Stability against breakup of charges (−1, −1, −1, +3) of masses (10, 10, 3, 1) in a plane

Four point charges move in a continuous plane, with H = Σ pᵢ²/2mᵢ + Σᵢ<ⱼ qᵢqⱼ/rᵢⱼ and ħ = 1. Particles 1 to 4 have charges −1, −1, −1, +3 and masses 10, 10, 3, 1. E is the bottom of the spectrum, at zero total momentum, with identical particles symmetric in space. Labels such as 14 name groups of particles. Is there a bound state, and by how much?

All bounds are rounded outwards (lower ones down, upper ones up). Percentages come from the printed numbers and, except the first trial function's, are rounded down.

By the HVZ theorem the continuum starts at the lowest breakup into two fragments. A trial energy proves binding only against lower bounds on those. A fragment with no attraction counts as 0, and a pair with attraction −g/r and ν = 1/mᵢ + 1/mⱼ has −2g²/ν. Triples are bounded below by a verified local energy (Barta) or by their pairs. Upper bounds come from Gaussians or from their own breakups. Rounded outwards:
14, 24: g = 3, ν = 1.1, energy [−16.364, −16.363]
34: g = 3, ν = 4/3, energy −13.5
124: [−31.805, −31.672], at least 93% below its pair 14
134, 234: [−27.621, −27.497], at least 68% below its pair 14

The breakups, up to symmetry, are:
fragments | their charges | energy
124 + 3 | +1, −1 | [−31.805, −31.672]
134 + 2 | +1, −1 | [−27.621, −27.497]
13 + 24 | −2, +2 | [−16.364, −16.363]
12 + 34 | −2, +2 | −13.5
123 + 4 | −3, +3 | 0
The lowest is 124 + 3. If the lowest breakup has oppositely charged fragments, their 1/r tail binds them. Here every breakup is of that type. So the system is bound whatever a trial function gives.

A first trial function is exp(−Σ aᵢⱼrᵢⱼ²), with a₁₄ = a₂₄ = 8.4, a₃₄ = 2.3 and the rest zero. Its kinetic energy is Σaν ≈ (2 × 8.4 × 1.1 + 2.3 × 4/3) ≈ 21.5. Each ⟨1/r⟩ is √(2π/Ω), where Ω is the pair's resistance in a network of conductances aᵢⱼ: Ω₁₂ = 0.2381, Ω₁₃ = Ω₂₃ = 0.5538, Ω₁₄ = Ω₂₄ = 0.1190, Ω₃₄ = 0.4348. The potential energy is 5.137 + 2 × 3.368 − 6 × 7.266 − 3 × 3.801 ≈ −43.1. The total, about −21.6, is 32% short of −31.805.

Sums of such Gaussians, symmetrized and with every aᵢⱼ locally optimized as a random search adds terms, under a growing cap on their widths, give in ball arithmetic the upper bounds U. Margins are relative, and rounded down.
Gaussians | U | margin below −31.805 | below −31.672 (no proof) | seconds
1 | −29.4 | −7.57% | −7.18% | 0.02
3 | −34.7 | 9.10% | 9.56% | 0.07
8 | −36.6 | 15.0% | 15.5% | 0.3
20 | −37.003 | 16.3% | 16.8% | 0.9
60 | −37.086 | 16.6% | 17.0% | 2.5
200 | −37.091 | 16.6% | 17.1% | 12

U first passes −31.805 with three Gaussians. The system is bound, by at least 5.28. A separate splitting of H into triples gives E ≥ −40.86, so the binding energy is at most 9.19.

In the last trial state (⟨1/r⟩ is rounded so as to raise the energy, and ⟨r⟩ is uncertified):
pairs | qᵢqⱼ | ⟨1/r⟩ | ⟨r⟩ | ⟨r⟩ of the pair alone
12 | +1 | 8.2971 | 0.178 | –
13, 23 | +1 | 6.1475 | 0.256 | –
14, 24 | −3 | 11.677 | 0.163 | 0.183
34 | −3 | 8.2368 | 0.237 | 0.222